A Jastrow factor for the transverse-field Ising model on a graph of five sites and seven bonds

Each site has a spin ½ with Pauli matrices X, Y, Z, and a string is a product of these. Enclose the lowest eigenvalue E₀ of
  (a) H = Z₁Z₂ + Z₁Z₃ + Z₁Z₄ + Z₂Z₅ − Z₃Z₄ + Z₃Z₅ + Z₄Z₅ − 3X₁ − 4X₂ − 4X₃ − 4X₄ − 3X₅
  (b) H = −2Z₁Z₂ − 2Z₁Z₃ − 2Z₁Z₄ − 2Z₂Z₅ − 2Z₃Z₄ − 2Z₃Z₅ − 2Z₄Z₅ − X₁ − X₂ − X₃ − X₄ − X₅

Bounds are rounded outwards (lower ones down, upper ones up). Percentages come from the rounded numbers as printed.

(a) Call a bond broken if its ZZ term is positive, and let ψ be the product of a factor x for each broken bond. No off-diagonal element of H is positive, so the least value of Hψ/ψ is a lower bound (Barta). Flipping a spin multiplies ψ by x for each of its bonds that breaks, and by 1/x for each that heals. Divide the size of each ZZ coupling into shares for its first and second site. Then Hψ/ψ is a sum over sites of a field term, the coefficient of X times those factors, and a bond term, the shares of the broken bonds minus those of the others. Each site can be minimized separately. Take
bond | x | shares of its two sites
1–2 | 6/7 | 1/2, 1/2
1–3 | 7/8 | 1/4, 3/4
1–4 | 7/8 | 1/2, 1/2
2–5 | 6/7 | 1/2, 1/2
3–4 | 6/7 | 1/2, 1/2
3–5 | 7/8 | 1/2, 1/2
4–5 | 7/8 | 3/4, 1/4
Each line names a site's bonds, and gives its field term plus its bond term for every pattern, in binary order with 1 for broken (00, 01, 10, 11 for two bonds):
  site 1 (1–2, 1–3, 1–4), x = (6/7, 7/8, 7/8), shares (1/2, 1/4, 1/2): −63/32 − 5/4, −18/7 − 1/4, −18/7 − 3/4, −1152/343 + 1/4, −343/128 − 1/4, −7/2 + 3/4, −7/2 + 1/4, −32/7 + 5/4; least −93/28
  site 2 (1–2, 2–5), x = (6/7, 6/7), shares (1/2, 1/2): −144/49 − 1, −4, −4, −49/9 + 1; least −40/9
  site 3 (1–3, 3–4, 3–5), x = (7/8, 6/7, 7/8), shares (3/4, 1/2, 1/2): −21/8 − 7/4, −24/7 − 3/4, −343/96 − 3/4, −14/3 + 1/4, −24/7 − 1/4, −1536/343 + 3/4, −14/3 + 3/4, −128/21 + 7/4; least −53/12
  site 4 (1–4, 3–4, 4–5), x = (7/8, 6/7, 7/8), shares (1/2, 1/2, 3/4): −21/8 − 7/4, −24/7 − 1/4, −343/96 − 3/4, −14/3 + 3/4, −24/7 − 3/4, −1536/343 + 3/4, −14/3 + 1/4, −128/21 + 7/4; least −53/12
  site 5 (2–5, 3–5, 4–5), x = (6/7, 7/8, 7/8), shares (1/2, 1/2, 1/4): −63/32 − 5/4, −18/7 − 3/4, −18/7 − 1/4, −1152/343 + 1/4, −343/128 − 1/4, −7/2 + 1/4, −7/2 + 3/4, −32/7 + 5/4; least −93/28
So E₀ ≥ −93/28 − 40/9 − 53/12 − 53/12 − 93/28 = −1255/63 ≥ −19.9207.

For an upper bound, take these blocks side by side (unnormalized, with Z = 1 on ↑):
  5|↑↑⟩ + 6|↑↓⟩ + 6|↓↑⟩ + 5|↓↓⟩ on sites 1 and 2, with ⟨X₁⟩ = ⟨X₂⟩ = 60/61, ⟨Z₁⟩ = ⟨Z₂⟩ = 0, ⟨Z₁Z₂⟩ = −11/61
  3|↑↑↑⟩ + 4|↑↑↓⟩ + 3|↑↓↑⟩ + 3|↑↓↓⟩ + 3|↓↑↑⟩ + 3|↓↑↓⟩ + 4|↓↓↑⟩ + 3|↓↓↓⟩ on sites 3, 4 and 5, with ⟨X₃⟩ = ⟨X₄⟩ = ⟨X₅⟩ = 42/43, ⟨Z₃⟩ = ⟨Z₄⟩ = ⟨Z₅⟩ = 0, ⟨Z₃Z₄⟩ = 7/43, ⟨Z₃Z₅⟩ = ⟨Z₄Z₅⟩ = −7/43
A term's mean is the product of its parts' means in the blocks. This gives ⟨H⟩ = −11/61 − 7/43 − 7/43 − 7/43 − 3·(60/61) − 4·(60/61) − 4·(42/43) − 4·(42/43) − 3·(42/43) ≤ −18.2981.

Hence −19.9207 ≤ E₀ ≤ −18.2981, a gap of 8.9% of the trial energy's depth below the spectrum's mean (at 0). Numerically (uncertified) E₀ ≈ −18.5803, so the lower bound has 83% of the slack.

(b) Take
bond | x | shares of its two sites
1–2 | 2/5 | 1/2, 3/2
1–3 | 2/3 | 5/4, 3/4
1–4 | 2/3 | 1, 1
2–5 | 2/5 | 3/2, 1/2
3–4 | 2/5 | 1, 1
3–5 | 2/3 | 1, 1
4–5 | 2/3 | 3/4, 5/4
The site terms are
  site 1 (1–2, 1–3, 1–4), x = (2/5, 2/3, 2/3), shares (1/2, 5/4, 1): −8/45 − 11/4, −2/5 − 3/4, −2/5 − 1/4, −9/10 + 7/4, −10/9 − 7/4, −5/2 + 1/4, −5/2 + 3/4, −45/8 + 11/4; least −527/180
  site 2 (1–2, 2–5), x = (2/5, 2/5), shares (3/2, 3/2): −4/25 − 3, −1, −1, −25/4 + 3; least −13/4
  site 3 (1–3, 3–4, 3–5), x = (2/3, 2/5, 2/3), shares (3/4, 1, 1): −8/45 − 11/4, −2/5 − 3/4, −10/9 − 3/4, −5/2 + 5/4, −2/5 − 5/4, −9/10 + 3/4, −5/2 + 3/4, −45/8 + 11/4; least −527/180
  site 4 (1–4, 3–4, 4–5), x = (2/3, 2/5, 2/3), shares (1, 1, 3/4): −8/45 − 11/4, −2/5 − 5/4, −10/9 − 3/4, −5/2 + 3/4, −2/5 − 3/4, −9/10 + 3/4, −5/2 + 5/4, −45/8 + 11/4; least −527/180
  site 5 (2–5, 3–5, 4–5), x = (2/5, 2/3, 2/3), shares (1/2, 1, 5/4): −8/45 − 11/4, −2/5 − 1/4, −2/5 − 3/4, −9/10 + 7/4, −10/9 − 7/4, −5/2 + 3/4, −5/2 + 1/4, −45/8 + 11/4; least −527/180
So E₀ ≥ −527/180 − 13/4 − 527/180 − 527/180 − 527/180 = −2693/180 ≥ −14.9612.

For an upper bound, take these blocks side by side:
  7|↑↑↑⟩ + |↑↑↓⟩ + |↑↓↑⟩ + |↓↑↑⟩ on sites 1, 2 and 5, with ⟨X₁⟩ = ⟨X₂⟩ = ⟨X₅⟩ = 7/26, ⟨Z₁⟩ = ⟨Z₅⟩ = 25/26, ⟨Z₁Z₂⟩ = ⟨Z₂Z₅⟩ = 12/13
  7|↑↑⟩ + |↑↓⟩ + |↓↑⟩ on sites 3 and 4, with ⟨X₃⟩ = ⟨X₄⟩ = 14/51, ⟨Z₃⟩ = ⟨Z₄⟩ = 49/51, ⟨Z₃Z₄⟩ = 47/51
This gives ⟨H⟩ = −2·(12/13) − 2·(25/26)·(49/51) − 2·(25/26)·(49/51) − 2·(12/13) − 2·(47/51) − 2·(49/51)·(25/26) − 2·(49/51)·(25/26) − 7/26 − 7/26 − 14/51 − 14/51 − 7/26 = −6313/442 ≤ −14.2828.

Hence −14.9612 ≤ E₀ ≤ −14.2828, a gap of 4.7% of the trial energy's depth below the spectrum's mean (at 0). Numerically E₀ ≈ −14.4636, so the lower bound has 73% of the slack.